Hydrogen at the focus of a hard spheroid

Let r₁ and r₂ be the distances from z = −0.5 and z = 0.5 on the axis. An electron is kept to r₁ + r₂ < 2, with ψ = 0 on the boundary and H = −½∇² − 1/r₂, in atomic units. Enclose E, the lowest level with L_z = 1, in the 3D continuum.

Bounds are rounded outwards (lower ones down, upper ones up), as are the least and greatest ratios before they are added. Gaps come from the printed numbers.

Removing the wall gives E ≥ −1/8. The ball of radius 0.5 about the nucleus fits inside, so a local-energy bound in it gives E ≤ 36.66. The ball of radius 1.5 contains the cavity, so a local-energy bound in it gives E ≥ 3.2310.

With ξ, η = (r₁ ± r₂) and ψ = (x + iy) f(ξ)g(η), 2r₁r₂(H − ε)ψ/ψ = α(ξ) + β(η), where
  αf = (1 − ξ²)f″ − 4ξf′ − (½εξ² + ξ)f,
  βg = (η² − 1)g″ + 4ηg′ + (½εη² − η)g.
For positive f and g that vanish at the wall, min α + min β ≥ 0 proves E ≥ ε, and max α + max β ≤ 0 proves E ≤ ε, since (H − ε)ψ/ψ then has one sign (Barta). Put ξ = 1 + t in f and η = 1 − 2t in g, with derivatives in t from now on. When a quotient's numerator and denominator are expanded in t^j(1 − t)^(n − j), it is a weighted mean of the ratios of their coefficients.

At ε = 10:
  αf = −(2t + t²)f″ − (4 + 4t)f′ − (6 + 11t + 5t²)f, and a finite α needs f″(1) = −(8/3)f′(1),
  f = (1 − t)(7 − 3t − 2t² + t³) = 7 − 10t + t² + 3t³ − t⁴,
  α = (−2 + 9t − 4t² + 3t³ − t⁴ − 5t⁵)/(7 − 3t − 2t² + t³),
  with ratios −2/7 ≈ −0.286, −1/32 ≈ −0.031, 12/56 ≈ 0.214, 25/47 ≈ 0.532, 19/19 ≈ 1.000, 0/3 ≈ 0.000.
  βg = −(t − t²)g″ − (2 − 4t)g′ + (4 − 18t + 20t²)g,
  g = 3 + 5t − 5t² − 4t³ + 3t⁴,
  β = (2 + 16t − 52t² + 42t³ + 68t⁴ − 134t⁵ + 60t⁶)/(3 + 5t − 5t² − 4t³ + 3t⁴),
  with ratios 2/3 ≈ 0.667, 28/23 ≈ 1.217, 58/65 ≈ 0.892, 34/86 ≈ 0.395, 72/56 ≈ 1.286, 12/17 ≈ 0.706, 2/2 ≈ 1.000.
Since −0.29 + 0.39 > 0, E ≥ 10.

At ε = 13:
  αf = −(2t + t²)f″ − (4 + 4t)f′ − (7.5 + 14t + 6.5t²)f,
  f = (1 − t)(6 − 5t² + 2t³) = 6 − 6t − 5t² + 7t³ − 2t⁴,
  α = (−21 + 24t − 11.5t² − t³ + 4.5t⁴ − 13t⁵)/(6 − 5t² + 2t³),
  with ratios −21/6 ≈ −3.500, −81/30 ≈ −2.700, −125.5/55 ≈ −2.282, −101.5/47 ≈ −2.160, −41/19 ≈ −2.158, −18/3 ≈ −6.000.
  βg = −(t − t²)g″ − (2 − 4t)g′ + (5.5 − 24t + 26t²)g,
  g = 2 + 4t − 4t² − 4t³ + 3t⁴,
  β = (3 + 14t − 58t² + 46t³ + 92.5t⁴ − 176t⁵ + 78t⁶)/(2 + 4t − 4t² − 4t³ + 3t⁴),
  with ratios 3/2 ≈ 1.500, 32/16 ≈ 2.000, 57/46 ≈ 1.239, 14/60 ≈ 0.233, 67.5/37 ≈ 1.824, 3/10 ≈ 0.300, −0.5/1 ≈ −0.500.
Since −2.15 + 2.00 < 0, E ≤ 13.

Polynomials fitted to flatten α and β do better, and are checked exactly. Numerical solutions guide the fits and each ε. The ranges are taken at ε ≈ E, and gaps are relative to the rise 11.3 above the free level.
degree | range of α | range of β | lower | upper | relative gap | seconds
2 | 4.9 | 1.3 | 10.1 | 17.5 | 0.65 | 0.1
3 | 1.9 | 0.73 | 9.8 | 15.7 | 0.52 | 0.2
4 | 0.14 | 0.096 | 11.03 | 11.32 | 0.026 | 0.1
6 | 0.0015 | 0.0034 | 11.1681 | 11.1739 | 5.1e-4 | 0.1
8 | 9.1e-6 | 6.8e-5 | 11.170934 | 11.171027 | 8.2e-6 | 0.1
11 | 2.3e-9 | 1.4e-7 | 11.17098050 | 11.17098068 | 1.6e-8 | 0.2
15 | 3.3e-14 | 6.0e-12 | 11.170980590149 | 11.170980590165 | 1.4e-12 | 0.5
α and β approach the separation constants −0.9637 and 0.9637 (uncertified).

Varying the wall's ξ:
wall's ξ | lower | upper
1.7 | 18.08136 | 18.08137
2 | 11.17098 | 11.17099
2.4 | 6.77485 | 6.77486
2.8 | 4.50235 | 4.50236